Ground state of 21 particles with the image-screened repulsion 1/r − 1/√(r² + 1) in a 2D harmonic trap

21 identical classical particles move in 2 dimensions, each with the energy U = ρ²/2 at distance ρ from the centre. Each of the 210 pairs adds v = 1/r − 1/√(r² + 1), with r the straight-line distance. Enclose the lowest energy E₀ over all configurations.

Bounds are rounded outwards (lower ones down, upper ones up). Gaps come from the printed bounds.

The tangent in r² at r = 1.88 gives v ≥ 0.14523 − 0.023465r² (rounded outwards). As Σ_pairs r² ≤ 21 Σρ², each particle is left with U − 0.492765ρ² ≥ 0, and E₀ ≥ 30.4. A regular 21-gon at ρ = 1.75 has the distances 0.522, 1.032, 1.519, 1.972, 2.381, 2.736, 3.031, 3.258, 3.412, 3.49. Unrounded, they give v = 1.03, 0.273, 0.109, 0.0549, 0.0328, 0.0222, 0.0166, 0.0135, 0.0118, 0.0111, with U = 1.5313, so E₀ ≤ 65.3.

The best of 600 numerical descents (one mirror line), with its particles grouped by ρ, and with distances and energies from the unrounded positions:
particles | ρ | azimuths φ (°) | nearest r | ΣU | Σv within
2 | 0.35 to 0.39 | 120 300 | 0.744 | 0.139 | 0.542
7 | 0.94 to 1.16 | 17 67 120 172 222 272 327 | 0.8 to 0.85 | 3.958 | 3.396
12 | 1.85 to 2.04 | 0 30 59 89 120 150 180 209 239 269 300 330 | 0.89 to 1 | 22.135 | 4.811
Pairs between rows add 3.962 (1 with 2), 1.509 (1 with 3), 8.421 (2 with 3). The total, verified and rounded up, gives E₀ ≤ 48.873.

Let K(x, x′) = Σ_m K_m(ρ, ρ′) cos m(φ − φ′). If each K_m is a positive semidefinite form in a few functions of ρ, then Σ_ij K, with i = j included, is a sum of squares. Subtracting it and sharing the one-body terms among the pairs gives E₀ ≥ 210 min [v − 2K(x, x′) + W(x) + W(x′)] with W = [U − K(x, x)]/20. With functions adapted to the trial configuration above, a semidefinite program picks K at sampled positions, and the minimum is then bounded rigorously on small cells, and far out by the growth of U. Its dual, the relaxed optimum, is a pair distribution that no configuration need have. The table gives its (uncertified) particle count and mean ρ in zones cut midway between the rows above. Gaps are relative to 21a|v′(a)| = 16.6, with a = 0.892 the median nearest distance.
functions for m = 0, 1, … | relaxed optimum | lower bound | gap | seconds
3 2 1 1 1 | 0.23 at 0.44, 15.16 at 1.1, 5.61 at 1.98 | 39.64 | 56% | 6.4
4 3 2 2 1 1 1 | 3.31 at 0.4, 10.82 at 1.39, 6.87 at 1.91 | 45.05 | 23% | 6.4
6 4 4 3 3 2 2 1 1 1 1 | 1.47 at 0.24, 8.03 at 1.05, 11.5 at 1.91 | 48.216 | 4.0% | 8.2
8 6 6 5 5 4 4 3 3 2 2 2 1 1 1 | 2.43 at 0.45, 7.11 at 1.11, 11.46 at 1.94 | 48.757 | 0.70% | 13
10 8 8 7 7 6 6 6 5 5 4 4 3 3 3 2 2 2 1 1 1 | 1.87 at 0.36, 7.44 at 1.07, 11.69 at 1.93 | 48.802 | 0.43% | 34

A harmonic costs nothing on a thin ring where its own sum vanishes. On the trial's largest row, the unrounded angles give Σ_ij cos m(φ − φ′) = 0.0002, 0.01, 0.0005, 0.0003, 0.02, 2×10⁻⁶, 0.04, 0.0005, 0.004, 0.31, 0.02, 142.84, 0.05, 0.59 for m = 1 to 14. Of the best kernel's gap of 0.071 (with shares from unrounded values), 16% is the trial's Σ_ij K, led by m = 0 (6%) and m = 2 (3%). Passing from sampled positions to whole cells loses 49%, and the rest is pairs above the minimum.

The number n of particles with ρ < 1.5 is 9 in the trial and 9.31 in the best kernel's relaxed optimum. Once n is fixed, pairs with two, one or no particles there can have separate minima. For n = 9 a new kernel gives 36 × 0.231628 + 108 × 0.232374 + 66 × 0.233073 ≥ 48.817. One more kernel is made for n = 0 to 8 together and one for n = 10 to 21 together (92 s in all), and each n takes the best bound from any kernel, the earlier ones included:
n | E, at least
0 to 6 | 48.972
7 | 48.915
8 | 48.856
9 | 48.817
10 | 48.826
11 | 48.854
12 to 21 | 48.882
Bounds above 48.873 rule out all but n = 8 to 11 for a ground state. In all, 48.817 ≤ E₀ ≤ 48.873, a gap of 0.34% against the tangent's 111%.